Grand potential of free fermions on a two-dimensional net with coordination 5 at T = 1/4

The infinite net has sites A and B in each cell (r₁,r₂). The bonds are A–A(0,1), A–B, A–B(−1,0), A–B(0,−1), B–B(1,0) and their translates, where a bare letter means cell 0. Spinless fermions hop with the one-particle matrix h, whose elements are −1 on every bond, with site energies 2 on A and 0 on B measured from the chemical potential. With Boltzmann's constant 1, bound W = 1/2 − T ln 2 − Ω, where Ω is the grand potential per site.

Bounds are rounded outwards (lower ones down, upper ones up), and the gaps between them come from the printed numbers.

Over h's eigenvalues ε, Ω = ⟨ε⟩/2 − T⟨ln 2cosh(ε/2T)⟩. So W is the mean of g(x) = (1/4) ln cosh(2√x) over the spectrum of x = h². As a sum of T ln(1 + x/ν²) over Matsubara frequencies ν, g has derivatives of alternating sign. The absolute entries of h map the site weights (3, 2) to (18, 13), at most 13/2 times as much, so x ≤ 169/4.

Summing the squares in a row of hᵏ gives the diagonal of h²ᵏ.
At A, h²: 2² + 5×1² = 9; h⁴: 9² + 2×3² + 2² + 14×1² = 117; h⁶: 26² + 2×18² + 12² + 10² + 7² + 2×4² + 3×3² + 7×2² + 21×1² = 1725; h⁸: 117² + 2×61² + 34² + 2×28² + 2×20² + 19² + 2×18² + 17² + 16² + 13² + 12² + 11² + 2×9² + 6² + 6×5² + 2×4² + 13×3² + 8×2² + 21×1² = 27193.
At B, h²: 5×1² = 5; h⁴: 5² + 2² + 16×1² = 45; h⁶: 12² + 10² + 2×8² + 7² + 5×3² + 9×2² + 19×1² = 521; h⁸: 45² + 34² + 2×20² + 19² + 2×18² + 17² + 16² + 13² + 3×12² + 3×11² + 2×9² + 6² + 2×5² + 2×4² + 17×3² + 8×2² + 21×1² = 6985.

For k = 0, 1, …, the moments mₖ = ⟨xᵏ⟩ begin 1, 7, 81, 1123, 17089, 274107, 4542177, 76941095. The means of (169/4 − x)xᵏ begin 141/4, 859/4, 9197/4, 121431/4, 1791613/4, 28155375/4.

A Gauss, Radau or Lobatto rule replaces the spectrum by a few weighted nodes with the same moments up to order K, fixing none, one or both ends of x's range as nodes. The others are the roots of a polynomial that is orthogonal under the weight which vanishes at those ends. The rule integrates a Hermite interpolant of g, whose remainder has one sign, so rules with a node at 0 give lower bounds and the others upper bounds.
K = 1: Lobatto gives (141/169) g(0) + (28/169) g(169/4), so W ≥ 0.509.
   Gauss gives g(7), so W ≤ 1.150.
K = 2: Radau gives (32/81) g(0) + (49/81) g(81/7), so W ≥ 0.924.
   Radau gives 0.9749 g(859/141) + 0.025107 g(169/4) ≈ 1.0342 + 0.0772, so W ≤ 1.112.
K = 3: Lobatto gives 0.3596 g(0) + 0.6359 g(9197/859) + 0.004542 g(169/4) ≈ 0 + 0.930 + 0.014, so W ≥ 0.944.
   Gauss, from the roots of 8x² − 139x + 325, gives 0.64293 g(2.7843) + 0.3571 g(14.59) ≈ 0.4252 + 0.6201, so W ≤ 1.046.
K = 4: Radau, from the roots of 65x² − 1433x + 6154, gives (694/3077) g(0) + 0.5356 g(5.843) + 0.2389 g(16.20) ≈ 0 + 0.5545 + 0.4394, so W ≥ 0.993.
   Radau, from the roots of 139724x² − 2305387x + 4931105, gives 0.6109 g(2.526) + 0.3884 g(13.97) + 0.0007075 g(169/4) ≈ 0.380 + 0.659 + 0.002, so W ≤ 1.041.
K = 5: Lobatto, from the roots of 58013x² − 1241749x + 5094050, gives 0.21506 g(0) + 0.52817 g(5.532) + 0.25668 g(15.87) + 9.4899×10⁻⁵ g(169/4) ≈ 0 + 0.5296 + 0.4668 + 0.0003, so W ≥ 0.996.
   Gauss, from the roots of 347x³ − 9123x² + 58446x − 59840, gives 0.3991 g(1.260) + 0.4157 g(8.073) + 0.1852 g(16.96) ≈ 0.156 + 0.519 + 0.349, so W ≤ 1.024.

Gaps are relative to the last row's midpoint, W ≈ 1.01, and some odd K are skipped.
K | W ≥ | W ≤ | gap/W
6 | 1.005 | 1.023 | 1.8%
7 | 1.0068 | 1.0167 | 0.98%
8 | 1.0101 | 1.0163 | 0.61%
10 | 1.0118 | 1.0143 | 0.25%
12 | 1.0124 | 1.0135 | 0.11%
14 | 1.01266 | 1.01310 | 0.044%
16 | 1.01277 | 1.01297 | 0.020%
18 | 1.012825 | 1.012909 | 0.0083%
20 | 1.012843 | 1.012881 | 0.0038%
These rules and 20 exact moments took 0.2 s. The high-temperature series begins 7/2 − 27 + 17968/45 − 2324104/315 ≈ −7002, with growing terms. Over a range of T, K = 8 gives:
T | W ≥ | W ≤
1 | 0.641681 | 0.641687
1/2 | 0.86727 | 0.86787
1/4 | 1.0101 | 1.0163
1/8 | 1.085 | 1.101
1/16 | 1.122 | 1.144

Now reverse the hopping's sign on the bonds A–B and B–B(1,0) and their translates.
At A, h²: 2² + 5×1² = 9; h⁴: 9² + 2×5² + 3² + 2² + 13×1² = 157; h⁶: 34² + 2×24² + 16² + 15² + 10² + 2×8² + 6² + 4×5² + 3×3² + 2×2² + 17×1² = 3205.
At B, h²: 5×1² = 5; h⁴: 5² + 3² + 2² + 15×1² = 53; h⁶: 16² + 15² + 10² + 3×6² + 2×5² + 4² + 3×3² + 4×2² + 19×1² = 817.
The moments become 1, 7, 105, 2011, 42929, 969667, …, first differing at m₂. With the same K for both models, it takes K = 4 to prove that this raises Ω, by W ≤ 0.991 against the old bound, W ≥ 0.993.